Exact dimer ground states of a spin-½ chain with two dimers per cell

Each cell n ∈ ℤ has spins aₙ, bₙ, cₙ and dₙ of length ½ (ħ = 1), in that order. With Tₙ = aₙ + bₙ and Uₙ = cₙ + dₙ,

H = D + λV, D = Σₙ [0.5 Tₙ² + 0.5 Uₙ²], V = Σₙ [dₙ·Tₙ − aₙ₊₁·Tₙ].

Singlets on these dimers have energy 0. Bracket the range −λ₋ ≤ λ ≤ λ₊ in which no state is lower.

Bounds are rounded outwards (lower ones down, upper ones up), but values after ≈ are rounded to the nearest. Percentages come from the printed bounds.

If C is a spin, or a sum of spins, outside a dimer of total spin T, and has length at most ℓ, then −r T²/2 ≤ C·T ≤ ℓ T²/2, with r = 1 for ℓ = ½ and ℓ + 1 otherwise, the triplet being the worst case. H ≥ 0 as long as each dimer's term in D pays for its terms in λV.

For λ > 0, the terms of V, grouped by dimer, obey dₙ·Tₙ − aₙ₊₁·Tₙ ≥ −(1 + 1/2) Tₙ²/2, so λ₊ ≥ 2/3. H is also the sum of the translates of

0.5 T₁² + 0.5 U₁² + λ[d₁·T₁ − a₂·T₁],

which on a₁…a₂ first turns negative at |λ| = 1.3923 for total spin ½ and 1.0379 for 3/2 (and no sooner for any other), so λ₊ ≥ 1.037.

Any state with ⟨λV⟩ < 0 wins once |λ| > ⟨D⟩/|⟨V⟩|. Trial states that gained little or nothing are left out. As a product state that repeats every cell, couple b₁ + c₁ (spin 1) with d₁ to total spin ½, pointing up, so that, for example, ⟨b₁·d₁⟩ = −1/2, ⟨bᶻ₁⟩ = 1/3 and ⟨dᶻ₁⟩ = −1/6; point a₁ up. Per cell this has ⟨D⟩ = 7/6 and ⟨V⟩ = −1, so λ₊ ≤ 7/6 ≈ 1.1667. The best state of a finite run, with singlets elsewhere, gives λ₊ ≤ 1.1573 on a₁…d₂ (total spin 1), 1.1153 on a₁…b₃ (1) and 1.1077 on a₁…d₃ (1). Matrix-product states of bond dimension χ give λ₊ ≤ 1.3369/1.2499 ≤ 1.0697 (χ = 4) and 1.2871/1.2088 ≤ 1.0648 (χ = 8). Sharing each term among its copies in a cluster, equally or optimally, gives these lower bounds on λ₊:

best cluster tried of each length | equal shares | optimized | short of 1.0648 by | time
a₁…a₂ | 1.037 | 1.037 | 2.6% | 0.02 s
d₁…a₃ | 1.037 | 1.037 | 2.6% | 0.02 s
c₁…a₃ | 0.897 | 1.037 | 2.6% | 0.03 s
a₁…d₂ | 0.870 | 1.045 | 1.9% | 0.04 s
a₁…a₃ | 1.037 | 1.053 | 1.1% | 0.08 s
d₁…a₄ | 1.037 | 1.053 | 1.1% | 0.1 s
c₁…a₄ | 0.948 | 1.053 | 1.1% | 0.5 s
a₁…d₃ | 0.938 | 1.0559 | 0.84% | 2 s

So 1.0559 ≤ λ₊ ≤ 1.0648. The lower bound comes from the row a₁…d₃, and the upper from the state with χ = 8, by separate certificates that are not printed.

For λ < 0, the terms of −V, grouped by dimer, obey aₙ₊₁·Tₙ − dₙ·Tₙ ≥ −(1 + 1/2) Tₙ²/2, so λ₋ ≥ 2/3. H is also the sum of the translates of

0.5 T₁² + 0.5 U₁² + λ[d₁·T₁ − a₂·T₁],

which on a₁…a₂ first turns negative at |λ| = 0.8209 for total spin ½ and 1.4015 for 3/2 (and no sooner for any other), so λ₋ ≥ 0.82.

As a product state that repeats every cell, couple b₁ with a₂ to a singlet, so that ⟨b₁·a₂⟩ = −3/4; likewise c₁ with d₁. Per cell this has ⟨D⟩ = 3/4 and ⟨V⟩ = 3/4, so λ₋ ≤ 1. Finite runs give λ₋ ≤ 0.9953 on a₁…d₃ (total spin 1). Matrix-product states give λ₋ ≤ 0.9055/1.0168 ≤ 0.8906 (χ = 4), 0.83509/0.98735 ≤ 0.8458 (χ = 8) and 0.80633/0.95589 ≤ 0.8436 (χ = 16). Clusters give these lower bounds on λ₋:

best cluster tried of each length | equal shares | optimized | short of 0.8436 by | time
a₁…a₂ | 0.820 | 0.820 | 2.8% | 0.02 s
d₁…a₃ | 0.820 | 0.820 | 2.8% | 0.02 s
c₁…a₃ | 0.778 | 0.820 | 2.8% | 0.02 s
a₁…d₂ | 0.687 | 0.826 | 2.1% | 0.03 s
a₁…a₃ | 0.820 | 0.832 | 1.4% | 0.08 s
d₁…a₄ | 0.820 | 0.832 | 1.4% | 0.2 s
c₁…a₄ | 0.794 | 0.832 | 1.4% | 0.7 s
a₁…d₃ | 0.737 | 0.8362 | 0.88% | 4 s

So 0.8362 ≤ λ₋ ≤ 0.8436. The lower bound comes from the row a₁…d₃, and the upper from the state with χ = 16, by separate certificates that are not printed.